Weighted cluster bounds for the Hubbard model of poly(thieno[3,2-b]thiophene-2,5-diyl methine)

An infinite chain of C7H3S2 units is modelled by one π orbital on each of the sites A, B, D, E, G, L, M (carbon); C, F (sulfur). Each cell's bonds, with the far end's cell offset in brackets, are of six types:
  α: A–B, G–L, with t = 2.6
  β: D–E, with t = 2.6
  γ: B–D, E–G, with t = 2.2
  δ: L–M, M–A(1), with t = 2.2
  ζ: A–C, F–L, with t = 1.7
  θ: C–E, D–F, with t = 1.7
Coordination numbers are 3 for A, D, E and L, and 2 for B, C, F, G and M.

  H = −Σ_bonds t T_ij + Σ_sites (U/2) q_i²,

with T_ij = Σ_σ (c†_iσ c_jσ + h.c.) and q_i = n_i − Z_i. Here U = 5; Z = 1 on A, B, D, E, G, L and M; Z = 2 on C and F. Energies are in eV. There are n = 4/3 electrons per site, or 12 per cell (the neutral chain has 11 per cell, so it is doped), and e is the ground-state energy per site. How well do clusters of 2 to 7 sites, and stars, bound e from below?

Bounds are rounded outwards (lower ones down, upper ones up), and levels are rounded down unless marked “about”. Unless stated otherwise, gaps and percentages come from the printed numbers.

Single bonds. Sharing each site's terms equally among its bonds writes H − μ Σ q_i, with μ = 5, as a sum of two-site operators h.
  α, 2 per cell (1 = A, 2 = B): h = −2.6 T_12 + (5/6) q_1² + 1.25 q_2² − (5/3) q_1 − 2.5 q_2. Its lowest level, with two electrons, is −4.3056.
  β, 1 per cell (1 = D, 2 = E): h = −2.6 T_12 + (5/6)(q_1² + q_2²) − (5/3)(q_1 + q_2). Its lowest level, with two electrons, is −4.4331.
  γ, 2 per cell (1 = B, 2 = D): h = −2.2 T_12 + 1.25 q_1² + (5/6) q_2² − 2.5 q_1 − (5/3) q_2. Its lowest level, with two electrons, is −3.5280.
  δ, 2 per cell (1 = L, 2 = M): h = −2.2 T_12 + (5/6) q_1² + 1.25 q_2² − (5/3) q_1 − 2.5 q_2. Its lowest level, with two electrons, is −3.5280.
  ζ, 2 per cell (1 = A, 2 = C): h = −1.7 T_12 + (5/6) q_1² + 1.25 q_2² − (5/3) q_1 − 2.5 q_2. Its lowest level, with four electrons, is −5/6.
  θ, 2 per cell (1 = C, 2 = E): h = −1.7 T_12 + 1.25 q_1² + (5/6) q_2² − 2.5 q_1 − (5/3) q_2. Its lowest level, with four electrons, is −5/6.
A cell has ⟨Σ q_i⟩ = 1, so e ≥ [2 × (−4.3056) − 4.4331 + 2 × (−3.528) + 2 × (−3.528) + 2 × (−0.8334) + 2 × (−0.8334) + 5]/9 ≥ −2.8323.

Stars. Give each site its own terms, with μ = 1.5, and half of each of its bonds. Its neighbours then enter through a single orbital 2, with hopping ½√(Σt²).
  A and L: Σt² = 2.6² + 2.2² + 1.7², so h = −√3.6225 T_12 + 2.5 q_1² − 1.5 q_1, with lowest level −2.9048 at N = 2.
  B and G: Σt² = 2.6² + 2.2², so h = −√2.9 T_12 + 2.5 q_1² − 1.5 q_1, with lowest level −2.5308 at N = 2.
  C and F: Σt² = 2 × 1.7², so h = −√1.445 T_12 + 2.5 q_1² − 1.5 q_1, with lowest level −0.6511 at N = 2.
  D and E: Σt² = 2.6² + 2.2² + 1.7², so h = −√3.6225 T_12 + 2.5 q_1² − 1.5 q_1, with lowest level −2.9048 at N = 2.
  M: Σt² = 2 × 2.2², so h = −√2.42 T_12 + 2.5 q_1² − 1.5 q_1, with lowest level −2.2587 at N = 2.
So e ≥ [2 × (−2.9048) + 2 × (−2.5308) + 2 × (−0.6511) + 2 × (−2.9048) − 2.2587 + 1.5]/9 ≥ −2.0825.

Upper bounds come from trial states. Uncorrelated sites, filled at random so as to minimize just the on-site terms, have energy 5/18. A Hartree–Fock state with no appreciable local spins and about equal densities on equivalent sites gives e ≤ −1.5454. Matrix-product states of bond dimension 16, 40 and 100 give e ≤ −1.6486, −1.6567 and −1.6574. A gap is the distance from a lower bound to −1.6574, relative to the energy 5/18 + 1.6574 ≈ 1.9352 gained over the uncorrelated sites.

Anderson's clusters. Averaging a ground state over the lattice's symmetries keeps its energy and gives equivalent terms equal means. The equivalent sites are A ~ L, B ~ G, C ~ F and D ~ E. So if a cluster operator h has the same total coefficient, for each type of term, as one cell of H − μ Σ q_i, then 9e − μ = ⟨h⟩, which is at least the lowest level λ of h over all sectors of particle number and Sᶻ. Each bound has its own best μ, and a cluster's means refer to a mixture of the lowest states of h with the right density. Several clusters (I, II, …) may share h, and then their λ add. In equal sharing, each of them counts once for every symmetric copy that it has per cell. The table gives the lower bound on e when each total is shared equally, and when the shares are optimized. Sites are named by position, so B1 is site B of cell 1.
row | sites | shape | bonds | largest sector | equal weights | optimized | gap | seconds
(a) | B0 D0 E0; G0 L0 M0; A0 C0 E0 | path; path; path | 1β 1γ; 1α 1δ; 1ζ 1θ | 9 | −2.3109 | −2.2304 | 30% | 0.2
(b) | A0 B0 D0; A0 C0 E0; L0 M0 A1; B0 D0 E0 | path; path; path; path | 1α 1γ; 1ζ 1θ; 2δ; 1β 1γ | 9 | −2.3361 | −2.1852 | 27% | 0.2
(c) | B0 D0 E0 F0; F0 G0 L0 M0; A0 B0 D0 E0 | star; star; path | 1β 1γ 1θ; 1α 1δ 1ζ; 1α 1β 1γ | 36 | −2.1297 | −1.9806 | 17% | 0.3
(d) | F0 G0 L0 M0; B0 D0 E0 F0; E0 G0 L0 M0 | star; star; path | 1α 1δ 1ζ; 1β 1γ 1θ; 1α 1γ 1δ | 36 | −2.0702 | −1.9714 | 16% | 0.3
(e) | A0 B0 C0 D0 E0; F0 G0 L0 M0 A1; A0 B0 D0 E0 F0 | 5-ring; tree; tree | 1α 1β 1γ 1ζ 1θ; 1α 2δ 1ζ; 1α 1β 1γ 1θ | 100 | −1.9845 | −1.8430 | 9.6% | 1
(f) | D0 E0 F0 G0 L0 M0; C0 E0 G0 L0 M0 A1 | 5-ring, one dangling site; path | 1α 1β 1γ 1δ 1ζ 1θ; 1α 1γ 2δ 1θ | 400 | −1.9838 | −1.8267 | 8.7% | 1
(g) | B0 D0 E0 F0 G0 L0 M0; D0 E0 F0 G0 L0 M0 A1 | 5-ring, two dangling sites; 5-ring, two dangling sites | 1α 1β 2γ 1δ 1ζ 1θ; 1α 1β 1γ 2δ 1ζ 1θ | 1225 | −1.8417 | −1.7463 | 4.6% | 4
Optimized, (f) with 6 sites beats every equal-weight row.

Number the sites as listed, from 1. Row (a) has bonds β 23, γ 12 in I, α 12, δ 23 in II and ζ 12, θ 23 in III. Its optimized weights, at μ = 1.61, round to
  h on I = −2.6 T_23 − 4.4 T_12 + 2.33 q_1² + 3.57 q_2² + 0.73 q_3² − 2.44 q_1 − 3.09 q_2 + 0.26 q_3.
  h on II = −5.2 T_12 − 4.4 T_23 + 4.55 q_2² + 2.67 q_1² + 2.5 q_3² − 2.89 q_2 − 0.78 q_1 − 1.61 q_3.
  h on III = −3.4 T_12 − 3.4 T_23 + 0.45 q_1² + 5 q_2² + 0.7 q_3² − 0.33 q_1 − 3.22 q_2 − 0.39 q_3.
With 0, 1, 2, … electrons the lowest levels are about 11.90, 1.27, −6.79, −7.839, −7.844, −4.10, 1.36 on I; 15.00, 2.35, −7.27, −10.035, −10.034, −3.96, 4.44 on II; 28.31, 8.84, −2.65, −3.50, −3.808, −1.97, 0.43 on III. The proved minima give e ≥ [−7.8438 − 10.0354 − 3.8080 + 1.61]/9 = −2.2308. A separate certificate, not shown, has less rounded coefficients, and its own minima over all particle numbers give −2.2304.

Row (f) has bonds α 45, β 12, γ 24, δ 56, ζ 35, θ 13 in I and α 34, γ 23, δ 45 56, θ 12 in II. In its certificate, at μ = 1.81, h is the sum over rows of the coefficient times the average of the operators.
operators | equal share | mean at equal shares (uncertified) | optimized coefficient, rounded
T_ij on α bonds, total −5.2:
  I: T_45 | 1/2 | 1.29 | −4.73
  II: T_34 | 1/2 | 1.21 | −0.47
T_ij on γ bonds, total −4.4:
  I: T_24 | 1/2 | 1.04 | −4.3
  II: T_23 | 1/2 | 1.38 | −0.1
T_ij on δ bonds, total −4.4:
  I: T_56 | 1/3 | 0.89 | −2.89
  II: T_45 | 1/3 | 1.04 | −0.91
  II: T_56 | 1/3 | 1.45 | −0.6
T_ij on θ bonds, total −3.4:
  I: T_13 | 1/2 | 0.70 | −3.35
  II: T_12 | 1/2 | 0.41 | −0.05
q_i² on A and L, total 5:
  I: q_5² | 1/3 | 0.43 | 4.21
  II: q_4² | 1/3 | 0.46 | 0.61
  II: q_6² | 1/3 | 0.38 | 0.18
q_i² on B and G, total 5:
  I: q_4² | 1/2 | 0.44 | 4.75
  II: q_3² | 1/2 | 0.40 | 0.25
q_i² on C and F, total 5:
  I: q_3² | 1/2 | 0.34 | 4.97
  II: q_1² | 1/2 | 0.06 | 0.03
q_i² on D and E, total 5:
  I: q_1² | 1/3 | 0.40 | 1.7
  I: q_2² | 1/3 | 0.41 | 3.28
  II: q_2² | 1/3 | 0.39 | 0.02
q_i² on M, total 2.5:
  I: q_6² | 1/2 | 0.50 | 1.44
  II: q_5² | 1/2 | 0.40 | 1.06
q_i on A and L, total −3.62:
  I: q_5 | 1/3 | 0.002 | −3.01
  II: q_4 | 1/3 | 0.28 | −0.46
  II: q_6 | 1/3 | 0.28 | −0.15
q_i on B and G, total −3.62:
  I: q_4 | 1/2 | 0.26 | −3.41
  II: q_3 | 1/2 | 0.16 | −0.21
q_i on C and F, total −3.62:
  I: q_3 | 1/2 | −0.31 | −3.63
  II: q_1 | 1/2 | −0.06 | 0.01
q_i on D and E, total −3.62:
  I: q_1 | 1/3 | 0.13 | −1.3
  I: q_2 | 1/3 | 0.08 | −2.32
  II: q_2 | 1/3 | 0.23 | 0
q_i on M, total −1.81:
  I: q_6 | 1/2 | 0.45 | −0.48
  II: q_5 | 1/2 | 0.11 | −1.33
The terms that leave no choice add −2.6 T_12 − 3.4 T_35 on I.
The levels are about 53.04, 32.70, 16.90, 5.56, −3.58, −9.92, −14.66, −16.037, −16.037, −13.34, −9.71, −3.41, 4.86 on I; 4.37, 1.39, −0.68, −1.40, −1.99, −2.10, −2.200, −2.220, −2.212, −2.11, −1.93, −1.16, −0.03 on II. The proved minima give e ≥ [−16.0372 − 2.2203 + 1.81]/9 = −1.8275. A separate certificate with less rounded coefficients gives −1.8267. Equal weights let ⟨T_56⟩ in II exceed ⟨T_56⟩ in I by 0.56, and the optimum brings both to about 1.22.

Reweighting (f) gains 0.1571, or 48% of its gap at equal weights. By the unrounded bounds of separate runs, reweighting only q_i gives 50% of that gain, only q_i² gives 30% and only T_ij gives 28%. Reweighting all but q_i gives 61%, all but q_i² gives 70% and all but T_ij gives 57%.

The gap 0.1693 of (f) splits among the terms of H by the difference of their uncertified means:
term | coefficient per site | mean in the bound | in the best trial state | part of the gap
T_ij on α bonds | −26/45 | 1.1899 | 1.3256 | −0.078
T_ij on β bonds | −13/45 | 1.3575 | 1.3517 | 0.002
T_ij on γ bonds | −22/45 | 1.2112 | 0.9347 | 0.135
T_ij on δ bonds | −22/45 | 1.2189 | 1.0410 | 0.087
T_ij on ζ bonds | −17/45 | 0.5887 | 0.5601 | 0.011
T_ij on θ bonds | −17/45 | 0.6526 | 0.5335 | 0.045
q_i² on A and L | 5/9 | 0.4065 | 0.3948 | −0.007
q_i² on B and G | 5/9 | 0.4130 | 0.4127 | −0.0002
q_i² on C and F | 5/9 | 0.1822 | 0.1479 | −0.019
q_i² on D and E | 5/9 | 0.4020 | 0.3954 | −0.004
q_i² on M | 5/18 | 0.4684 | 0.4592 | −0.003

Result: −1.7463 ≤ e ≤ −1.6574 eV, a gap of 4.6%. The lower bound comes from row (g), by a separate certificate that is not shown. The best mean-field energy found, −1.5454, is too high by 0.1120 to 0.2009.